8 particles with the inverse-cube repulsion 1/r³ in a periodic 2D cell

8 identical classical particles lie in a periodic cell of area 8, which is a 1 : 2 rectangle. They and their images interact by v(r) = 1/r³. Enclose e₀, the least value of the energy per particle e.

Bounds, including those on the frustration, are rounded outwards (lower ones down, upper ones up). Gaps come from the printed bounds.

The edges are 2, 4, and the wave exp(2πik·x) with indices (n₁ n₂) has k² = q/16, where q = 4n₁² + n₂². Take Ewald's split v = s + w with s = ∫ exp(−τr²) τ^(1/2) dτ/Γ(3/2) over τ > π, and let a hat denote the Fourier transform. Then e = b + ½ Σ s(r) + ½ Σ m ŵ(k). The first sum is over a particle's partners and images, averaged over particles, and the second over k ≠ 0, with m = |Σ exp(2πik·x)|²/64. The constant is b = [ŵ(0) − w(0)]/2 = 4.18879. Both sums are nonnegative, so e₀ ≥ 4.188.

A Bravais lattice fits if its reciprocal basis has integer indices with determinant ±8. The best found are:
basis | q | first three r (partners) | ½ Σ s | ½ Σ m ŵ | e, at most
(2 0) (1 4) | 16, 20 | 1 (2), 1.118 (4), 1.803 (4) | 0.168974 | 0.109435 | 4.46720
(0 4) (2 1) | 16, 17 | 1 (2), 1.031 (2), 1.25 (2) | 0.1850 | 0.1181 | 4.4919
(2 0) (0 4) | 16, 16 | 1 (4), 1.414 (4), 2 (4) | 0.20125 | 0.12677 | 4.5169
(1 3) (2 −2) | 13, 20 | 0.901 (2), 1.118 (2), 1.346 (2) | 0.26413 | 0.15711 | 4.611
None of 304 numerical descents beats the first.

Following Delsarte and Yudin, move a function g(x) = Σ g_k cos(2πk·x)/8 from the first sum to the second. Both stay nonnegative if g lies below s summed over images and g_k ≥ −ŵ(k), and the bound rises by [g₀ − g(0)]/2. Linear programs find g, and Taylor bounds on boxes prove the inequality. Gaps are relative to the 0.278 between b and the upper bound. Unused waves have g_k = 0, so their ½ Σ m ŵ is dropped, which is listed for the best trial on the same scale. The relaxed (dual) optimum can give an unused wave an impossible m ≤ −0.002, and the first with k² < 5.5 is named.
q up to | waves | lower bound | gap | dropped | violated | seconds
5 | 10 | 4.282 | 67% | 39% | m(1 2) = −0.33 | 0.2
9 | 16 | 4.344 | 44% | 39% | m(2 4) = −0.33 | 0.3
17 | 28 | 4.3857 | 29% | 17% | m(2 4) = −0.33 | 0.1
32 | 50 | 4.45951 | 2.8% | under 0.1% | m(0 6) = −0.27 | 0.2
53 | 88 | 4.46690 | 0.11% | under 0.1% | m(4 3) = −0.020 | 0.2 (second of two passes)
80 | 128 | 4.46691 | 0.10% | under 0.1% | m(1 9) = −0.072 | 0.1
So 4.46691 ≤ e₀ ≤ 4.46720.

Some waves of the best certificate, with m averaged over those related by symmetry (uncertified; 0 means zero within the solvers' tolerance):
indices | number | q | k | ŵ | ŵ + g_k | m, relaxed | m, trial
(0 1) | 2 | 1 | 0.250 | 5.09 | 5.54 | 0 | 0
(0 2) | 2 | 4 | 0.500 | 1.58 | 1.65 | 0 | 0
(1 0) | 2 | 4 | 0.500 | 1.58 | 1.64 | 0 | 0
(1 1) | 4 | 5 | 0.559 | 1.15 | 1.17 | 0 | 0
(1 2) | 4 | 8 | 0.707 | 0.482 | 0.383 | 0 | 0
(0 3) | 2 | 9 | 0.750 | 0.367 | 0.214 | 0 | 0
(1 3) | 4 | 13 | 0.901 | 0.130 | 0 | 0.0082 | 0
(0 4) | 2 | 16 | 1.000 | 0.0618 | 0 | 0.41 | 0
(2 0) | 2 | 16 | 1.000 | 0.0618 | 0 | 0.54 | 1
(2 1) | 4 | 17 | 1.031 | 0.0486 | 0 | 0.032 | 0
(1 4) | 4 | 20 | 1.118 | 0.0238 | 0 | 0.58 | 1
(2 2) | 4 | 20 | 1.118 | 0.0238 | 0 | 0.39 | 0
(0 5) | 2 | 25 | 1.250 | 0.00746 | 0.0066 | 0 | 0
(2 3) | 4 | 25 | 1.250 | 0.00746 | 0 | 0.037 | 0

The infinite triangular crystal has e = 4.44637. This cell provably frustrates it, by between 0.0205 and 0.0209 per particle.